The Ge–H spin correlation in germane from energy bounds alone

Germane, GeH₄, is a regular tetrahedron with twofold axes x, y and z. It has Ge–H = 1.54 Å. Ĥ is the Coulomb Hamiltonian of 8 electrons (28 more are frozen) in 8 orbitals: 4a₁² 4t₂⁶ of Hartree–Fock (RHF) in cc-pVDZ, and the 4 virtual combinations closest to the STO-3G space. Its rounded integrals define a finite-basis problem, not the continuum one. Energies are in mEh, with totals counted from E(RHF) = −2077.643 Eh. The Fock levels are 4a₁ −738 (59% on Ge), 4t₂ −471 (60% on H), 5a₁ 384 (60% on H) and 5t₂ 431 (61% on Ge). Percentages are uncertified weights of orbitals on sets of like atoms and, below, of vectors in excitations i → a of the RHF determinant (only the largest are listed).

ψ is the lowest of 468 ¹A states (in D₂), and A is the Ge–H spin correlation, the scalar product of the valence spins on the two atoms, averaged over the 4 such bonds. Operators are projected on these states. Atomic orbitals are the valence STO-3G functions, projected on the active orbitals and Löwdin-orthogonalized. Enclose ⟨A⟩ in ψ from the concavity of the lowest energy of Ĥ + λA, using a sharp floor under the second level and these trial states, found anew at each λ in fixed orbitals: Ritz vectors in the Hartree–Fock determinant's Krylov spaces. Bounds are rounded outwards. Widths are taken from the printed bounds; other table entries, intermediate steps and diagnostics use unrounded values.

As exceptions, the worked example's bounds on ⟨A⟩, its δ, each λ* and ratios quoted in the text come from the printed numbers. The Ritz bound U is rounded up, and Temple's L down.

The RHF value is −0.359. A's spectrum lies between A₋ = −1.5 and A₊ = 0. With ψ as a trial state, the lowest ¹A level of Ĥ + λ(A + 0.36) obeys E₀(λ) ≤ E₀(0) + λ(⟨A⟩ + 0.36). So ⟨A⟩ is enclosed by a Ritz bound U ≥ E₀(0) and Temple's L = E − σ²/(β − E) ≤ E₀(±λ), where E and σ are a trial state's mean energy and spread. β is the second level (at λ = 0, 87% 4t₂ → 5t₂) rounded down, and is proved by an untimed Cholesky factorization after lifting the lowest state. λ is in mEh.

Krylov 4 (4 functions) has U = −53.451. At λ = 50, L = −58.1326 − 11.327²/(533 + 58.1326) ≈ −58.350, so ⟨A⟩ ≥ −0.36 + (−58.350 + 53.451)/50 ≈ −0.458. At λ = −50, L = −49.4858 − 9.5198²/(528 + 49.4858) ≈ −49.643, so ⟨A⟩ ≤ −0.36 + (−53.451 + 49.643)/50 ≈ −0.436.
λ | E | σ | β | L | ⟨A⟩
−200 | −41.527 | 12.5 | 518 | −41.808 | ≤ −0.418
−100 | −46.198 | 10.1 | 525 | −46.378 | ≤ −0.430
−50 | −49.486 | 9.52 | 528 | −49.643 | ≤ −0.436
−20 | −51.782 | 9.60 | 530 | −51.941 | ≤ −0.435
−10 | −52.603 | 9.71 | 530 | −52.765 | ≤ −0.428
0 | −53.452 | 9.87 | 531 | −53.619 | –
10 | −54.330 | 10.1 | 531 | −54.503 | ≥ −0.466
20 | −55.236 | 10.3 | 532 | −55.418 | ≥ −0.459
50 | −58.133 | 11.3 | 533 | −58.350 | ≥ −0.458
100 | −63.570 | 13.8 | 535 | −63.887 | ≥ −0.465
200 | −76.910 | 20.5 | 538 | −77.594 | ≥ −0.481

Summed over excited states, the uncertified curvature −E₀″(0) is χ = 2×0.161²/656 (79% 4t₂ → 5t₂) + 2×0.0927²/787 (67% 4a₁ → 5a₁) + 2×0.249²/953 (75% 4t₂² → 5t₂²) + 2×0.146²/1158 (60% 4t₂² → 5t₂²) + … ≈ 0.000294. If the uncertainty δ = U − L(0) = 0.168 and χ stayed constant, ±λ would give a width of 2δ/λ + χλ, which is least, 0.020, at λ* = √(0.336/0.000294) ≈ 34. Of the actual 0.022, rounding aside, about 68% comes from curvature, 22% from the errors of L and the rest from the error of U. Upper bounds E cannot replace L: doing so at λ = ±1 would claim [−0.44648, −0.44619], and miss the true −0.44659.

For each trial space, trying round λ in a range set by λ*, the excitation gap and A's spread, and with the width in units of 0.0878, the distance from RHF's −0.3588 to the uncertified true −0.4466:
trial | dimension | ms each | δ | λ* | best λ tried | lower | upper | width
RHF | 1 | <0.1 | 120 | 900 | 500, −1000 | −0.89 | −0.19 | 8.0
Krylov 2 | 2 | 1 | 12 | 290 | ±200 | −0.56 | −0.37 | 2.2
Krylov 4 | 4 | 2 | 0.17 | 34 | ±50 | −0.458 | −0.436 | 0.25
Krylov 6 | 6 | 3 | 0.0085 | 7.6 | ±10 | −0.4490 | −0.4443 | 0.054
Krylov 8 | 8 | 4 | 0.00049 | 1.8 | ±2 | −0.4472 | −0.4460 | 0.014

From Krylov 4 to Krylov 8, δ shrinks 350-fold and the width 18-fold. The RHF value, −0.35885, is first excluded by Krylov 2, and Krylov 8 proves that correlation in this space lowers ⟨A⟩ by 0.0871 to 0.0884. ⟨A⟩ is negative, as RHF is the first to prove.

Varying Ge–H, with new orbitals but λ kept near its best value above, Krylov 8 gives:
Ge–H | RHF value | β − U | δ | λ | lower | upper
1.30 Å | −0.368 | 710 | 0.00075 | ±2 | −0.4454 | −0.4441
1.54 Å | −0.359 | 585 | 0.00049 | ±2 | −0.4472 | −0.4460
1.80 Å | −0.345 | 444 | 0.0018 | ±2 | −0.4459 | −0.4432
2.10 Å | −0.322 | 287 | 0.026 | ±10 | −0.433 | −0.420
2.50 Å | −0.28 | 147 | 0.26 | ±10 | −0.397 | −0.337

So ⟨A⟩ is lower at 1.54 Å than at any other value shown.